Hydrogen in a slit ball: hypervirial bounds

In atomic units, H = −½∇² − 1/r acts in the 3D continuum region r < 3, 0 < φ < 2π, with ψ = 0 at r = 3 and ψ = 0 on the flat part of the boundary. The wave function is regular at r = 0. Use moments of the density to locate E, the lowest level with the angular factor (sin θ)^(1/2) sin(φ/2), and its force on the wall at r = R = 3, meaning −∂E/∂R at fixed potential. Levels are counted within that sector.

Bounds, including intermediate ones, are rounded outwards (lower ones down, upper ones up), and the e at which the search starts is rounded down. Gaps come from the printed numbers.

With r = 3x and e = 18E, u = r × (radial function) obeys −u″ + Qu = eu, where Q = (3/4)/x² − 6/x. Let ∫u² dx = 1 and w = u′(1)². For g(0) = 0, the commutator with g∂ + ∂g gives ⟨Dg⟩ = g(1)w, where Dg = ½g‴ + 2(e − Q)g′ − Q′g. So
  g = x: w = 2e + 6⟨1/x⟩
  g = x²: w = 4e⟨x⟩ − (3/2)⟨1/x⟩ + 18
  g = x³: w = 6e⟨x²⟩ + 30⟨x⟩
  g = x⁴: w = 8e⟨x³⟩ + (15/2)⟨x⟩ + 42⟨x²⟩
  g = x⁵: w = 10e⟨x⁴⟩ + 24⟨x²⟩ + 54⟨x³⟩
  g = x⁶: w = 12e⟨x⁵⟩ + (105/2)⟨x³⟩ + 66⟨x⁴⟩
  g = x⁷: w = 14e⟨x⁶⟩ + 96⟨x⁴⟩ + 78⟨x⁵⟩
If Dg > 0 inside and g(1) ≤ 0, the two sides have opposite signs, so no level has that e. Dg is linear in e, so checking two energies excludes all between. The windows below are placed knowing the levels, from local-energy bounds.

Removing the wall at r = 3 lowers every level, to the Coulomb level n = 1/2 + 1 = 3/2, so E ≥ −1²/(2·1.5²) ≥ −0.2223. The search therefore starts at e = −5.

g = x − 4x² + 4x³ − x⁴ has g(1) = 0 and
  x·Dg = e(2x − 16x² + 24x³ − 8x⁴) + 12 − 72x + (225/2)x² − 42x³.
At e = −5 that is 12 − 82x + (385/2)x² − 162x³ + 40x⁴, which stays above 0.49 on 0 < x < 1, coming closest near x = 1.
At e = −4 that is 12 − 80x + (353/2)x² − 138x³ + 32x⁴, which stays above 0.17 on 0 < x < 1, coming closest near x = 0.37.
This excludes −5 ≤ e ≤ −4.

g = 3x + 12x² − 119x³ + 238x⁴ − 189x⁵ + 55x⁶ has g(1) = 0 and
  x·Dg = e(6x + 48x² − 714x³ + 1904x⁴ − 1890x⁵ + 660x⁶) + 216x − 1785x² + 5460x³ − (14637/2)x⁴ + 3630x⁵.
At e = −4 that is 192x − 1977x² + 8316x³ − (29869/2)x⁴ + 11190x⁵ − 2640x⁶, which stays above 0.6x on 0 < x < 1, coming closest near x = 0.75.
At e = 0 that is 216x − 1785x² + 5460x³ − (14637/2)x⁴ + 3630x⁵, which stays above 0.14x on 0 < x < 1, coming closest near x = 0.40.
This excludes −4 ≤ e ≤ 0.

g = 7x − 83x² + 2x³ + 987x⁴ − 2181x⁵ + 1767x⁶ − 499x⁷ has g(1) = 0 and
  x·Dg = e(14x − 332x² + 12x³ + 7896x⁴ − 21810x⁵ + 21204x⁶ − 6986x⁷) + 333/2 − 1494x + (14925/2)x² − 10890x³ − (50013/2)x⁴ + 68718x⁵ − 38922x⁶.
At e = 9 that is 333/2 − 1368x + (8949/2)x² − 10782x³ + (92115/2)x⁴ − 127572x⁵ + 151914x⁶ − 62874x⁷, which stays above 0.72 on 0 < x < 1, coming closest near x = 0.64.
At e = 16 that is 333/2 − 1270x + (4301/2)x² − 10698x³ + (202659/2)x⁴ − 280242x⁵ + 300342x⁶ − 111776x⁷, which stays above 1.4 on 0 < x < 1, coming closest near x = 0.22.
This excludes 9 ≤ e ≤ 16.

Local-energy bounds show that the lowest level is the only one between e = 0 and 9, with the next Δ ≈ 31.5 higher. For each degree of g, linear programs extend chains of excluded windows inwards from those two values until the steps become small, each aimed part of the way to the known level and checked exactly. On what is left, any g with g(1) = 1 puts w between the extremes of Dg.
degree | new windows | e ≥ | e ≤ | gap/Δ | w ≥ | w ≤ | seconds
4 | 0 | 0.0 | 9.0 | 0.29 | 14 | 34 | 0.06
6 | 8 | 0.2 | 2.9 | 0.086 | 14.9 | 20.2 | 0.2
8 | 26 | 1.17 | 1.61 | 0.014 | 16.72 | 17.60 | 0.5
10 | 7 | 1.26 | 1.49 | 0.0073 | 16.91 | 17.36 | 0.3
12 | 9 | 1.382 | 1.451 | 0.0022 | 17.14 | 17.29 | 0.5
14 | 7 | 1.416 | 1.442 | 8.3e-4 | 17.212 | 17.264 | 0.5
16 | 9 | 1.428 | 1.439 | 3.5e-4 | 17.236 | 17.258 | 0.7
The best of these give 0.07933 ≤ E ≤ 0.07995, and the force w/(2R³) = w/54 lies between 0.31918 and 0.31960.

The eigenfunction has e ≈ 1.44, ⟨1/x⟩ ≈ 2.397, ⟨x⟩ ≈ 0.4957 and ⟨x²⟩ ≈ 0.2764 (uncertified), so the first relation reads w ≈ 2.88 + 14.38 ≈ 17.3.